Heat-bath dynamics of the Widom–Rowlinson chain

Each site of an infinite chain has a spin +, 0 or −. There may be no bond +− or −+. All allowed configurations have equal weight. At rate 1 each site is redrawn given all the others. Bound the generator's gap Δ in equilibrium.

All bounds are rounded outwards (lower ones down, upper ones up). The percentage width comes from the printed bounds, as does the percentage after “at least”, which is rounded down.

Minus the generator is H = Σhᵢ, with projectors hᵢ = 1 − (conditional average over site i). In each context, with a dot for that site, the odds of +:0:− are
1:1:0 in +·+ +·0 0·+
1:1:1 in 0·0
0:1:1 in 0·− −·0 −·−
Elsewhere its value is forced.
The moves connect all fillings of 2 or more sites, so only constants are invariant.

Path coupling gives Δ ≥ κ if a one-site difference between two copies always heals faster, by κ, than it spreads. The same update rule extends to forbidden configurations, so the copies may pass through those. The difference heals at rate 1, and spreads at the total variation by which it shifts a neighbour's law. When the site beyond is +, 0, −, that is:
difference | either side | worst total
+/0 | 0, 1/3, 1/2 | 1
+/− | 1/2, 1/2, 1/2 | 1
0/− | 1/2, 1/3, 0 | 1
So κ = 1 − 1 = 0, which fails.

H² is H plus anticommutators, and only nearby ones can be negative. They obey {hᵢ,hⱼ} ≥ −c(hᵢ + hⱼ), with c the largest canonical correlation below 1 between the two sites, given the rest. The leading cases, one for each nonzero value:
context | joint weights | c²
+··0 | [[1,1,0], [1,1,1], [0,0,0]] | 1/6
+··− | [[0,1,0], [0,1,1], [0,0,0]] | 1²/(1·2·2·1) = 1/4
So c ≤ 1/2: H² ≥ (1 − 2c)H just fails.

The transfer matrix on +, 0, − is [[1,1,0], [1,1,1], [0,1,1]]. From (x − 1)(x² − 2x − 1) = 0 its top eigenvalue is 1 + √2, with eigenvector (1, 1.414, 1). Unrounded, these give P(++) = 0.104, P(+0) = 0.146, P(0+) = 0.146, P(00) = 0.207, P(0−) = 0.146, P(−0) = 0.146, P(−−) = 0.104, which add up to 1 before rounding.

Upper bounds. A test function Σₓe^(ikx)uₓ gives Δ ≤ f/S, its Dirichlet form over its variance, per site. Below, [w] is 1 where the string w occurs and 0 elsewhere. For u = spin at k = 0, f sums probability × rate × |change|² over one direction of each move that contributes: +(0→+)+ 0.04289 × 1/2 × 1; +(0→+)0 0.06066 × 1/2 × 1; 0(0→+)+ 0.06066 × 1/2 × 1; 0(0→+)0 0.08579 × 1/3 × 1; 0(−→+)0 0.08579 × 1/3 × 4; 0(−→0)0 0.08579 × 1/3 × 1; 0(−→0)− 0.06066 × 1/2 × 1; −(−→0) 0.1036 × 1/2 × 1. S is the Fourier sum of the covariances at all distances, and both come from unrounded values. The best few distinct bounds from each length of string, with k the best multiple of π/2 or π/3 for each u:
u | mean | covariance at distance 0, 1, … | k | S | f | Δ ≤
spin | 0 | 0.500, 0.207, 0.0858 | 0 | 1.207 | 0.3358 | 0.279
[+] | 0.250 | 0.188, 0.0411, 0.0233 | 0 | 0.3460 | 0.1393 | 0.403
[0] | 0.500 | 0.250, −0.0429, 0.00736 | π | 0.3536 | 0.2214 | 0.627
[+] − [0] | −0.250 | 0.688, −0.0447, 0.0380 | π | 0.847 | 0.582 | 0.688
[++] | 0.104 | 0.0928, 0.0322, 0.00704 | 0 | 0.18436 | 0.14645 | 0.795
[+0] | 0.146 | 0.125, −0.0214, 0.00368 | 0 | 0.0884 | 0.0786 | 0.890
[++0] | 0.0607 | 0.0570, −0.00368, −0.00368 | 0 | 0.0433 | 0.0466 | 1.08
[+0−] | 0.0429 | 0.0411, −0.00184, −0.00184 | π | 0.0440 | 0.0464 | 1.06
Optimizing u on 2, 3, 4, 5, 6 sites (4, 10, 24, 58, 140 parameters, 0.1 s) gives Δ ≤ 0.278, 0.26790, 0.26767, 0.26765, 0.26765 at k = 0.

Lower bounds. Let εₘ be the least nonzero level of m consecutive terms with the worst fixed boundary. Terms more than 1 apart commute, so their products are ≥ 0, and ‖h‖ ≤ 1. Squaring the block and adding its translates, as Knabe did, then gives Δ ≥ (mεₘ − 1)/(m − 1). Gosset and Mozgunov's weights j(m + 1 − j) on the terms give (28/27)(ε₆ − 3/28) at m = 6. A semidefinite program also finds a γ for which H² − γH splits into positive m-term pieces and positive distant products, so Δ ≥ γ.
m | largest matrix | εₘ ≥ | that boundary | Knabe | Gosset–Mozgunov | unknowns in the program | γ | seconds
2 | 7 | 1/2 | +…− | none | none | 9 | none | 0.02
3 | 17 | 0.3999 | 0…0 | 0.0998 | 0.138 | 79 | 0.247 | 0.04
4 | 41 | 0.3549 | 0…0 | 0.139 | 0.184 | 528 | 0.2657 | 0.1
5 | 99 | 0.3309 | 0…0 | 0.163 | 0.205 | 3244 | 0.26747 | 8
6 | 239 | 0.3157 | 0…0 | 0.178 | 0.216 | – | not run | 0.1

So 0.26747 ≤ Δ ≤ 0.26765, a width of 0.067% of the upper bound. The level ε₆ exceeds Δ by at least 17%.